Lehmann's bounds on two ³A₁′ levels of He₆¹⁰⁺ (centred trigonal bipyramid, R = 1.25 bohr)

Two electrons move in the continuum around fixed nuclei: He(2) and He(3) are the poles of a trigonal bipyramid and He(4), He(5) and He(6) its equator, all at a distance R from He(1) at its centre, where R = 1.25. In atomic units Ĥ = h₁ + h₂ + 1/r₁₂, with h = −∇²/2 − 2/r_He(1) − 2/r_He(2) − 2/r_He(3) − 2/r_He(4) − 2/r_He(5) − 2/r_He(6). Energies omit the nuclear repulsion, 5·4/1.25 + 6·4/1.7678 + 3·4/2.1651 + 4/2.5 ≈ 36.719. The point group is D3h, with He(1) at (0, 0, 0), He(2) at (0, 0, 1.25) and He(4) at (1.25, 0, 0) and the others placed by symmetry. In the sector ³A₁′ (totally symmetric), the levels are E₀ ≤ E₁ ≤ …, with each multiplet counted once. Enclose the lowest few together.

Energy bounds are rounded outwards (lower ones and ρ down, upper ones up), and certified gaps are rounded up. The height above E₀ and its percentage come from the printed bounds.

The states of h below −3.24 are counted by the eigenvalues above 1 of its Birman–Schwinger kernel. Expanding that in 1710 Sturmians, with a bound on the rest, shows that eigenvalue number 27 is at most 0.987, so there are only 26: 6×a₁′ + 3×a₂″ + 5×e′ + 3×e″ + a₂′. Gaussian orbitals |i⟩ approximate those, and a₂″ + e′ more allow for correlation. Bounds on their residuals prove h ≥ Σ eᵢ|i⟩⟨i| − 3.24(1 − P), where P projects on all 29. These are the main ones used below, with their radius about the centre of charge, their mean inverse distance from each kind of centre (which shows where they sit) and their e:

orbital | √⟨r²⟩ | ⟨1/r_He(1)⟩ | ⟨1/r_He(2)⟩ | ⟨1/r_He(4)⟩ | e
1a₁′ | 0.784 | 2.07 | 0.82 | 0.81 | −9.995
1e′ | 1.24 | 0.95 | 0.62 | 1.03 | −7.778
2a₁′ | 1.37 | 0.92 | 1.34 | 0.64 | −7.040
3a₁′ | 1.4 | 1.33 | 0.61 | 0.99 | −6.841
2e′ | 1.4 | 0.85 | 0.60 | 0.79 | −5.673
4a₁′ | 1.9 | 0.60 | 0.55 | 0.66 | −4.326
5a₁′ | 2.2 | 0.78 | 0.54 | 0.50 | −3.941
6a₁′ | 2.4 | 0.52 | 0.52 | 0.48 | −3.668

Without repulsion a configuration has its bare energy, the sum of its e. A state with an electron outside P is only known to lie above −9.995 − 3.24 = −13.235, a ceiling on every bound from these orbitals. Bazley's projection restores part of the repulsion: by Cauchy–Schwarz, 1/r₁₂ is at least the operator that is (Q r₁₂ Q)⁻¹ on a set Q of configurations and 0 elsewhere, so that replacement lowers every level.

Alone in Q, a configuration is lifted by 1/⟨r₁₂⟩, which is less than its true ⟨1/r₁₂⟩, while the others stay at their bare energies. The lowest few are:

sector | configuration | bare | ⟨r₁₂⟩ | bare + 1/⟨r₁₂⟩ | ⟨1/r₁₂⟩
³A₁′ | 1a₁′ 2a₁′ | −9.995 − 7.040 = −17.035 | 1.507 | −16.37 | 0.744
³A₁′ | 1a₁′ 3a₁′ | −9.995 − 6.841 = −16.836 | 1.487 | −16.16 | 0.757
³A₁′ | 1a₁′ 4a₁′ | −9.995 − 4.326 = −14.321 | 1.963 | −13.81 | 0.585
³A₁′ | 1a₁′ 5a₁′ | −9.995 − 3.941 = −13.936 | 2.221 | −13.49 | 0.555
³A₁′ | 2a₁′ 3a₁′ | −7.040 − 6.841 = −13.881 | 1.840 | −13.34 | 0.611
³A₁′ | 1a₁′ 6a₁′ | −9.995 − 3.668 = −13.663 | 2.420 | −13.25 | 0.488
³A₁′ | 1e′ 2e′ | −7.778 − 5.673 = −13.451 | 2.047 | −12.96 | 0.560

That projection supplies a ρ ≤ Eₙ. Take the lowest n Ritz functions ψ of K correlated Gaussians, with upper bounds λ and residuals r = (Ĥ − λ)ψ. If their matrix of (Ĥ − x)(Ĥ − ρ) has k negative eigenvalues, then at least k levels lie between x and ρ, so Eₙ₋ₖ > x. That is Lehmann's bound. Even with half its kinetic energy, h is certified to stay above −13.2. So with T the electrons' kinetic energy and any s > 0, Ĥ + c ≥ (T + s)/2 for c = 26.4 + s/2. Dividing the product by Ĥ + c gives a weighted bound, in which (ρ + c)μ takes the place of ‖r‖² when x is near λ, for a certified μ ≥ 2⟨r|(T + s)⁻¹|r⟩. For comparison, "one by one" estimates the gap from applying that to single functions from the top down, each taking as its ρ the better of the result for the level above and Bazley's bound on it.

³A₁′ has 6·5/2 (a₁′⊗a₁′) + 4·3/2 (a₂″⊗a₂″) + 6·5/2 (e′⊗e′) + 3·2/2 (e″⊗e″) = 39 configurations. With Q made from the lowest orbitals:

orbitals | size of Q | E₀ ≥ | E₁ ≥ | E₂ ≥
5 | 1 | −16.836 | −16.372 | −14.321
8 | 4 | −16.366 | −16.160 | −14.321
12 | 7 | −16.353 | −16.158 | −14.321
18 | 15 | −16.348 | −16.146 | −13.936
26 | 31 | −16.338 | −16.133 | −13.802
27 | 34 | −16.334 | −16.132 | −13.802
29 | 39 | −16.333 | −16.127 | −13.801

Take n = 2, ρ = −13.801, s = 5 and c = 28.9. In brackets is each Ritz value's gap to its weighted lower bound, with both rounded outwards:

K | λ₀ | λ₁ | seconds
4 | −15.905 (3.194) | −15.745 (2.924) | 0.4
8 | −16.208 (1.200) | −15.969 (1.145) | 1
16 | −16.271 (0.323) | −16.057 (0.361) | 2.1
32 | −16.293 (0.076) | −16.077 (0.087) | 6.1
64 | −16.298 (0.013) | −16.083 (0.015) | 22
128 | −16.2988 (0.0020) | −16.0839 (0.0024) | 92

At K = 128, the certified gaps compare with the estimates from the matrix's diagonal alone:

level | ‖r‖²/(ρ − λ) | unweighted gap | μ(ρ + c)/(ρ − λ) | weighted gap | one by one
E₀ | 0.896/2.4978 ≈ 0.36 | 0.37 | 0.000313·15.099/2.4978 ≈ 0.0019 | 0.0020 | 0.019
E₁ | 0.934/2.2829 ≈ 0.41 | 0.41 | 0.000341·15.099/2.2829 ≈ 0.0023 | 0.0024 | 0.0023

level | leading configurations (uncertified) | best enclosure | height above E₀
E₀ | 1a₁′ 2a₁′ 99% | [−16.3008, −16.2988] | —
E₁ | 1a₁′ 3a₁′ 99% | [−16.0863, −16.0839] | [0.2125, 0.2169] (±1.0%)